14 spin-polarized electrons on Haldane's sphere at 2l = 38 with Coulomb repulsion in the n = 1 level

N = 14 spin-polarized electrons share the 39 orbitals of one Landau level on a sphere, a finite shell with l = 19. That is one flux quantum above the value 2l = (5/2) N + 2 of the conjugate Read–Rezayi ν = 2/5 state. With n_m the number of pairs of angular momentum 2l − m (m odd), and Haldane's pseudopotentials V_m as coefficients,
H = 0.4455 n₁ + 0.3447 n₃ + 0.2572 n₅ + 0.2174 n₇ + 0.1932 n₉ + 0.1768 n₁₁ + 0.1647 n₁₃ + 0.1555 n₁₅ + 0.1483 n₁₇ + 0.1426 n₁₉ + 0.1379 n₂₁ + 0.1341 n₂₃ + 0.1311 n₂₅ + 0.1286 n₂₇ + 0.1266 n₂₉ + 0.125 n₃₁ + 0.1239 n₃₃ + 0.1231 n₃₅ + 0.1227 n₃₇.
These are the rounded values for 1/r (in units of e²/εℓ) in the n = 1 Landau level, with r the chord in magnetic lengths ℓ and radius √18. There is no neutralizing background. Bound the ground-state energy E.

Bounds are rounded outwards (lower ones down, upper ones up), and the certificate's constant down. Gaps come from the printed numbers, and the shares of the excess are rounded to sum to 100%.

The 19 numbers n_m ≥ 0 sum to 91. Spread evenly over the pair states they give 19.642, the mean energy of all 1.5×10¹⁰ states. The occupations 110000000001111111000000000000011111000 of the L_z orbitals give E ≤ 18.446. An unrestricted determinant (0.5 s) gives E ≤ 18.347. Gaps to the best upper bound are given as shares of the 1.295 gained below that mean.

Minimizing ⟨H⟩ over mean n_m, under conditions that every state obeys, bounds E from below. The rank-k density multipole has the square G_k = 14 + 2 Σ R_k(m) n_m ≥ 0, where the 6j symbol in R_k(m) = 39(−1)^m{19 19 38−m; 19 19 k} makes it a polynomial in x = (38 − m)(39 − m)/760 − 1: R₁ = x, R₂ = (2280 x² + 3 x − 760)/1517.
With G₁ alone, the minimum 15.523 has n₁₁ ≈ 44.25 and n₁₃ ≈ 46.75, where R₁ ≈ −0.005, −0.145 and G₁ = 0. Dually, with rounded multipliers, every V_m ≥ 0.1772 + 0.0868 R₁, and Σ R_k n_m ≥ −7, so E ≥ 91·0.1772 − 7·0.0868 ≥ 15.517.
With G₁ and G₂ alone, the minimum 16.785 has n₇ ≈ 31.47, n₉ ≈ 37.45 and n₃₇ ≈ 22.08, where R₂ ≈ −0.360, −0.469, 0.992 and G₁ = G₂ = 0. Dually, again with rounded multipliers, every V_m ≥ 0.1971 + 0.1199 R₁ + 0.0455 R₂, so E ≥ 91·0.1971 − 7·0.1654 ≥ 16.778.
With G₁, …, G₃ alone, the minimum 17.547 has n₅ ≈ 31.02, n₇ ≈ 17.08, n₂₁ ≈ 27.21 and n₂₃ ≈ 15.69, where R₃ ≈ −0.447, −0.391, 0.366, 0.228 and G₁ = G₂ = G₃ = 0.
With G₁, …, G₄ alone, the minimum 17.764 has n₁ ≈ 1.17, n₅ ≈ 38.52, n₁₇ ≈ 34.60, n₁₉ ≈ 7.85 and n₃₇ ≈ 8.87, where R₄ ≈ −0.031, −0.262, −0.094, −0.287, 0.974 and G₁ = G₂ = G₃ = G₄ = 0.
Each row gives the bound, and the multipole that its minimum violates most, both from unrounded n_m.
conditions | E ≥ | gap | worst multipole | time
G_k, k ≤ 1 | 15.523 | 218% | G₂ = −74 | <1 ms
G_k, k ≤ 2 | 16.785 | 121% | G₃ = −70 | <1 ms
G_k, k ≤ 3 | 17.547 | 62% | G₄ = −36 | 1 ms
G_k, k ≤ 4 | 17.764 | 45% | G₁₇ = −20 | 2 ms
G_k, k ≤ 5 | 17.797 | 42% | G₈ = −23 | 2 ms
G_k, k ≤ 6 | 17.797 | 42% | G₈ = −23 | 3 ms
G_k, k ≤ 8 | 17.798 | 42% | G₉ = −16 | 4 ms
G_k, k ≤ 10 | 17.803 | 42% | G₁₈ = −19 | 6 ms
G_k, k ≤ 12 | 17.803 | 42% | G₁₈ = −19 | 7 ms
G_k, k ≤ 16 | 17.803 | 42% | G₁₈ = −19 | 20 ms
G_k, k ≤ 20 | 17.810 | 41% | G₃₂ = −1.0 | 50 ms
G_k, k ≤ 28 | 17.810 | 41% | G₃₂ = −1.0 | 0.1 s
G_k, k ≤ 38 | 17.811 | 41% | all ≥ 0 | 0.1 s
Onsager's choice, subtracting the potential's own multipole expansion, gives 16.164 (gap 169%).

A rounded certificate for the full linear program subtracts
0.0857 G₁ + 0.0536 G₂ + 0.0259 G₃ + 0.0078 G₄ + 0.0005 G₉ + 0.0013 G₁₇ + 0.0028 G₁₈ + 0.0021 G₁₉ + 0.0016 G₂₀ + 0.001 G₃₂
from H, leaving the constant −2.55220 and pair energies ≥ 0.22370. So E ≥ 91·0.22370 − 2.55220 ≥ 17.804. The best trial state's excess of 0.543 over that sits, by unrounded values, in G₂ (20%), n₃ (19%), G₃ (17%), G₁ (12%), G₄ (9%) and G₁₈ (4%), with the other 19% in smaller terms. The unrounded certificate, which isn't printed, proves the stronger 17.811.

For cubic O, O†O + OO† has no three-body part, so it constrains the n_m too. Its positivity for O = a†a†a† (T1: 53 blocks up to 7×7, 0.1 s) gives 17.817 (gap 41%). Adding O = a†a†a (T2: 57 blocks up to 19×19, 0.6 s) gives 18.036 (gap 24%). In all, 18.036 ≤ E ≤ 18.347, with the lower bound from the run with T2, whose own certificate isn't printed.

The mean n_m for m ≤ 19 at each optimum, and the structure factor from all the unrounded n_m (uncertified):
m | x | spread evenly | linear program | + T1, T2 | best trial
1 | 0.85 | 9.21 | 2.64 | 4.39 | 4.32
3 | 0.66 | 8.72 | 0 | 2.68 | 7.63
5 | 0.48 | 8.23 | 27.79 | 16.25 | 10.18
7 | 0.31 | 7.74 | 11.23 | 11.12 | 9.82
9 | 0.14 | 7.25 | 1.21 | 7.83 | 8.58
11 | −0.01 | 6.75 | 0 | 5.46 | 7.20
13 | −0.14 | 6.26 | 0 | 4.18 | 5.75
15 | −0.27 | 5.77 | 4.02 | 4.30 | 4.69
17 | −0.39 | 5.28 | 14.69 | 5.13 | 4.27
19 | −0.50 | 4.79 | 15.22 | 5.62 | 4.36
G_k/14 for k = 1, …, 12, linear program: 0, 0, 0, 0, 0.13, 4.82, 0.01, 0.10, 0, 0.85, 0.15, 2.53.
+ T1, T2: 0.00, 0.03, 0.11, 0.28, 1.82, 1.47, 0.71, 0.48, 0.44, 0.62, 0.93, 1.17.
Best trial: 0.05, 0.15, 0.26, 0.42, 1.57, 0.70, 0.98, 0.87, 0.81, 0.84, 0.82, 0.83.

Adding ⟨H⟩ ≤ 18.347 and extremizing each quantity proves that every ground state has ⟨n₁⟩ ≤ 9.17, ⟨n₃⟩ ≤ 18.42, 0.87 ≤ ⟨G₅⟩ ≤ 37.30 and G₁ ≤ 3.61. As L(L + 1) = 380 G₁, its angular momentum is L ≤ 36, out of a possible 175.